Weighted clusters for the spin-1/2 XY model in a field on the square-hexagon-dodecagon lattice, J = (1, 0.4, 0.4), Δ = 0, h = 0.2

Spins 1/2 sit on the infinite square-hexagon-dodecagon lattice (4.6.12). Its 2D cell has twelve sites (A1 to A12), and A10(−1,1) is A10 shifted by (−1,1) cells. Each cell's 18 bonds form three symmetry classes:
class 1, J₁ = 1: A1–A4, A2–A3, A5–A6, A7–A9, A8–A11, A10–A12 (making dimers)
class 2, J₂ = 0.4: A1–A2, A3–A4, A5–A11, A6–A8, A7–A10, A9–A12 (making dimers)
class 3, J₃ = 0.4: A1–A5, A2–A10(−1,1), A3–A8(0,1), A4–A9, A6–A7, A11–A12(−1,0) (making dimers)
H = Σ J (SˣᵢSˣⱼ + SʸᵢSʸⱼ + Δ SᶻᵢSᶻⱼ) − h Σ Sᶻᵢ counts each bond once, with Δ = 0, h = 0.2 and ħ = 1. Bound the ground-state energy per site, e.

Bounds are rounded outwards (lower ones down, upper ones up), and a tiny safety margin can shift even round values. Gaps and percentages come from the printed numbers.

Let t₁, t₂, t₃ be the means of ⟨SˣSˣ + SʸSʸ⟩ over each class, z₁, z₂, z₃ those of ⟨SᶻSᶻ⟩ over each class and m that of ⟨Sᶻ⟩ over the sites. Then e = 0.5 t₁ + 0.2 t₂ + 0.2 t₃ − 0.2 m. Let each bond take the field (1/9)|J| from each end. One bond splits by its total Sᶻ, with levels −0.5, 0.5, −1/9, 1/9 in class 1; −0.2, 0.2, −2/45, 2/45 in classes 2 and 3. Term by term, e ≥ −(1/2) × 0.5 − 0.2 = −0.4500.

Any state bounds e from above. These repeat a unit along the given cell vectors, perhaps with commuting or disjoint gates on top, so that interval arithmetic can evaluate them on the infinite lattice.
optimized unit | repeated by | e ≤
twelve unentangled spins | (1,0) (0,1) | −0.2361
twelve spins with 18 commuting gates exp(−iθSᶻSᶻ), one a bond, in local axes | (1,0) (0,1) | −0.2743
one 12-site cluster | (1,0) (0,1) | −0.2804
two 12-site clusters joined by four 4-site gates | (1,0) (1,−2) | −0.2824

For Anderson's cluster bound, spread one cell's total couplings, 6 for t₁, 2.4 for t₂, 2.4 for t₃, 0 for z₁, 0 for z₂, 0 for z₃ and −2.4 for m, over the matching terms in a cluster, to make an operator W. Averaged over its symmetry copies, ⟨W⟩ = 12e in the ground state, so e ≥ λ/12 for its lowest eigenvalue λ. The weights can be tuned, and other terms added with weights that cancel over equivalent places, since neither changes that average. These are six of 50 clusters tried with tuned weights, each the best trade-off of bound and simplicity in its size range, except V, picked as a weaker contrast:
I, A1 with its three neighbours and two further sites: A1, A4, A5, A2, A3, A6
II, a class-1 bond with its four neighbours and two further sites: A1, A4, A2, A3, A5, A9, A6, A7
III, a class-1 bond with two of its four neighbours and six further sites: A1, A4, A5, A9, A6, A7, A11, A12, A8, A10
IV, a hexagon with its six neighbours: A1, A4, A9, A7, A6, A5, A2, A3, A8, A10, A11, A12
V, a square with its four neighbours and four further sites: A1, A2, A3, A4, A5, A9, A8(0,1), A10(−1,1), A6, A7, A11(0,1), A12(−1,1)
VI, a class-1 bond with its four neighbours and eight further sites: A1, A4, A2, A3, A5, A9, A6, A7, A8(0,1), A10(−1,1), A11, A12, A8, A10

The table has certified lower bounds on e, with the number of free weights in brackets. The gap is from a row's best bound to the best trial state's energy, relative to that energy's magnitude, 0.2824.
cluster | sites | bonds by class | equal weights | tuned weights | added pair terms | added three-site terms | gap | seconds
I | 6 | 3+2+1 | −0.3052 | −0.2992 (11) | −0.2977 (15) | −0.2972 (35) | 5.2% | 0.2
II | 8 | 4+2+3 | −0.3011 | −0.2931 (9) | −0.2924 (15) | −0.2909 (45) | 3.0% | 1
III | 10 | 5+4+3 | −0.2947 | −0.2898 (12) | −0.2894 (28) | −0.2884 (130) | 2.1% | 22
IV | 12 | 6+6+3 | −0.2958 | −0.2881 (3) | none free | −0.2878 (7) | 1.9% | 2
V | 12 | 6+2+6 | −0.3076 | −0.2898 (6) | −0.2891 (12) | −0.2882 (38) | 2.1% | 11
VI | 14 | 6+6+5 | −0.3019 | −0.2879 (20) | −0.2875 (62) | not run | 1.8% | 54
On VI, tuned weights close 72% of the gap from −0.3019 and added pair terms 2.1%.

Number the sites of IV from 1 to 12. Each row's terms share its weight evenly.
for | terms | equal weight | mean in a ground state of that W | tuned weight
t₁ | 1–2, 3–4, 5–6 | 3 | −0.315 | 6.27
t₁ | 7–8, 9–11, 10–12 | 3 | −0.423 | −0.27
t₂ | 1–7, 2–8, 3–12, 4–10, 5–9, 6–11 | 2.4 | −0.200 | 2.4
t₃ | 1–6, 2–3, 4–5 | 2.4 | −0.273 | 2.4
z₁ | 1–2, 3–4, 5–6 | 0 | −0.076 | −1.46
z₁ | 7–8, 9–11, 10–12 | 0 | −0.174 | 1.46
z₂ | 1–7, 2–8, 3–12, 4–10, 5–9, 6–11 | 0 | −0.021 | 0
z₃ | 1–6, 2–3, 4–5 | 0 | −0.052 | 0
m | 1, 2, 3, 4, 5, 6 | −1.2 | 0.108 | −1.94
m | 7, 8, 9, 10, 11, 12 | −1.2 | 0.059 | −0.46
Equal weights let t₁ be −0.423 on 7–8 but −0.315 on the equivalent 1–2. Tuning gives these two terms the weights −0.090 and 2.1, and both means become −0.382 in a mixture of the tuned W's lowest states. For total Sᶻ = −2, −1, 0, 1, 2, W's lowest levels are −2.9017, −3.2171, −3.4566, −3.4561, −3.3501, and no other sector goes below the least of them. With these rounded weights, interval Cholesky factorization proves W ≥ −3.4566, so e ≥ −0.2881.

The best lower bound is the table's entry for VI with added pair terms, whose certificate isn't printed. So −0.2875 ≤ e ≤ −0.2824, which is 0.0463 to 0.0514 below the unentangled state's −0.2361. Diagonalizing 12 sites with periods (1,0) (0,1) gives an uncertified −0.2875.
uncertified mean | optimum of cluster VI | best trial state | difference × coefficient in e
t₁ | −0.3918 | −0.3928 | −0.0005
t₂ | −0.2157 | −0.2097 | 0.0012
t₃ | −0.1947 | −0.1709 | 0.0048
z₁ | −0.1449 | −0.1459 | 0.0000
z₂ | −0.0284 | −0.0263 | 0.0000
z₃ | −0.0235 | −0.0196 | 0.0000
m | 0.0471 | 0.0497 | −0.0005
The last column adds up to 0.0050, which differs from cluster VI's gap of 0.0051 owing to rounding.

Retuning cluster IV, without added terms, at other values of h gives these bounds, beside some of its uncertified means:
h | e ≥ | m
0 | −0.2857 | 0.00
0.4 | −0.3079 | 0.17
0.6 | −0.3479 | 0.25
1 | −0.5001 | 0.50
Used as a trial state at another h, the original ground state has energy e + (−m)(h − 0.2), which can't be below that row's bound. Since e ≤ −0.2824, h = 0.4 gives m ≤ (−0.3079 + 0.2824)/(−0.2) ≤ 0.128 and h = 0 gives m ≥ (−0.2857 + 0.2824)/0.2 ≥ −0.017.